Certifying the spin gap of an acyclic C₁₀H₁₂ non-Kekulé diradical in the Hubbard model

The molecule is C₁₀H₁₂, with the SMILES [CH2]C(=C)C(=C)C(=C)C([CH2])=C. Its 10 carbons, numbered in that order, have one π orbital each, and the nine bonds are 1–2–3, 4–5, 6–7, 8–9, 2–4, 4–6, 6–8 and 8–10. The Hamiltonian is H = −t Σ hᵢⱼ + U Σ nᵢ↑nᵢ↓, where hᵢⱼ = Σσ (c†ᵢσ cⱼσ + h.c.) hops along a bond. Here t = 1 and U = 3, so energies are in units of t.

For 10 π electrons in this finite lattice model, E(S) is the lowest energy with total spin S. Which spin lies lowest, and by how much?

Bounds are rounded outwards (lower ones down, upper ones up). Gaps and ratios come from the rounded numbers.

The Hückel levels are ±2.214, ±1.675, ±1, ±0.539 and 0 (twice), so 10 free electrons leave an open shell, with two in the two orbitals at 0. That level is spanned by |1⟩ − |3⟩ and |9⟩ − |10⟩, which share no atom. Atoms 1, 3, 4, 7 and 8 form one sublattice, against five in the other, so Lieb's theorem gives S = 0, but not the size of the gap. The table has the first four of the six possible spins.

S | multiplets | free electrons | E(S) ≤ (Lanczos vector)
0 | 19,404 | −10.86 | −5.9447
1 | 29,700 | −10.86 | −5.9372
2 | 12,375 | −9.78 | −5.3857
3 | 1,925 | −7.78 | −4.3652

The trial states suggest Δ = E(1) − E(0) ≈ 0.0075, but a positive lower bound on Δ needs a lower bound on E(1) above −5.9447. We minimize ⟨H⟩ over moments for which ⟨A†B⟩ is a positive semidefinite matrix, and verify the dual solution in interval arithmetic. The sector enters as ⟨A†Z⟩ = 0 for Z = Σnᵢ − 10 and the total Sᶻ − S and S⁺, which annihilate a multiplet's top state. Moments are averaged over particle–hole conjugation and the eight permutations of the atoms that preserve H. Rung 0 draws A and B from 1, cᵢσ, nᵢ, nᵢ↑nᵢ↓, cᵢ↑cᵢ↓ and the spins Sᵢ, and each later rung adds a family, all together with adjoints, spin-rotated images and i ↔ j.

rung | added | moments | seconds | E(0) ≥ | E(1) ≥ | Δ ≥ | Δ ≤
0 | – | 82 and 139 | 0.2 | −10.8573 | −10.8573 | −4.9126 | 4.9201
1 | nᵢ↓cᵢ↑ on the 10 atoms | 105 and 185 | 0.2 | −6.6940 | −6.4792 | −0.5345 | 0.7568
2 | Sᶻᵢcⱼ↑ + S⁻ᵢcⱼ↓ on the 9 bonds | 170 and 326 | 0.3 | −6.2224 | −6.0998 | −0.1551 | 0.2852
3 | Sᶻᵢcₖ↑ + S⁻ᵢcₖ↓ on the 12 pairs i, k two bonds apart | 314 and 629 | 1 | −6.0287 | −6.0097 | −0.0650 | 0.0915
4 | c†ᵢσ cⱼσ′ and cᵢσ cⱼσ′ on the 9 bonds | 385 and 783 | 1.6 | −6.0285 | −6.0067 | −0.0620 | 0.0913
5 | nᵢcⱼ↑ on the 9 bonds | 503 and 1037 | 3.1 | −6.0220 | −6.0003 | −0.0556 | 0.0848
6 | c†ⱼ↓cᵢ↑cᵢ↓ on the 9 bonds | 647 and 1343 | 5.5 | −6.0044 | −5.9834 | −0.0387 | 0.0672
7 | the spin-½ parts of c†cc, one factor per atom, on the 12 connected triples | 1331 and 2862 | 46 | −5.9790 | −5.9624 | −0.0177 | 0.0418

No rung proves Δ > 0: the last leaves 0.0252 between the bounds on E(1), which is 3.4 times the expected gap. The differences of each rung's two lower bounds, 0.2148, 0.1226, 0.0190, 0.0218, 0.0217, 0.0210 and 0.0166 from rung 1 on, are only estimates. At rung 6, a rotation-invariant mixture with only ⟨S²⟩ ≥ 2 has 647 moments and gives E(1) ≥ −6.0029, a loss of 0.0195. Keeping Sᶻ = 1 but dropping the condition on S⁺ gives −5.9839, a loss of 0.0005.

Some uncertified moments at rung 7, beside the symmetry-averaged trial states', are:

moment | S = 0, optimum | S = 0, trial | S = 1, optimum | S = 1, trial
⟨Sᶻ₁⟩ | 0.000 | 0.000 | 0.291 | 0.299
⟨Sᶻ₂⟩ | 0.000 | 0.000 | −0.084 | −0.089
⟨Sᶻ₄⟩ | 0.000 | 0.000 | 0.018 | 0.021
⟨Sᶻ₅⟩ | 0.000 | 0.000 | −0.015 | −0.031
⟨h₁₂⟩ | 1.101 | 1.108 | 1.103 | 1.110
⟨h₂₄⟩ | 0.698 | 0.667 | 0.681 | 0.655
⟨h₄₅⟩ | 1.349 | 1.385 | 1.365 | 1.399
⟨h₄₆⟩ | 0.744 | 0.705 | 0.730 | 0.694
electrons per orbital at −1.000 | 1.790 | 1.787 | 1.792 | 1.790
electrons per orbital at −0.539 | 1.662 | 1.691 | 1.673 | 1.705
electrons per orbital at 0.000 | 1.000 | 1.000 | 1.000 | 1.000
electrons per orbital at 0.539 | 0.338 | 0.309 | 0.327 | 0.295

For other values of U the first rungs give these lower bounds on Δ.

U | E(0) ≤ | E(1) ≤ | difference | rung 1 | rung 2 | rung 3 | rung 4 | rung 5 | rung 6
1 | −8.822 | −8.821 | 0.001 | −0.113 | −0.034 | −0.015 | −0.014 | −0.013 | −0.007
2 | −7.201 | −7.198 | 0.003 | −0.344 | −0.096 | −0.043 | −0.041 | −0.037 | −0.023
4 | −4.981 | −4.971 | 0.010 | −0.659 | −0.200 | −0.079 | −0.076 | −0.068 | −0.051
8 | −2.872 | −2.861 | 0.011 | −0.718 | −0.224 | −0.061 | −0.060 | −0.053 | −0.038
16 | −1.498 | −1.492 | 0.006 | −0.493 | −0.144 | −0.022 | −0.021 | −0.019 | −0.012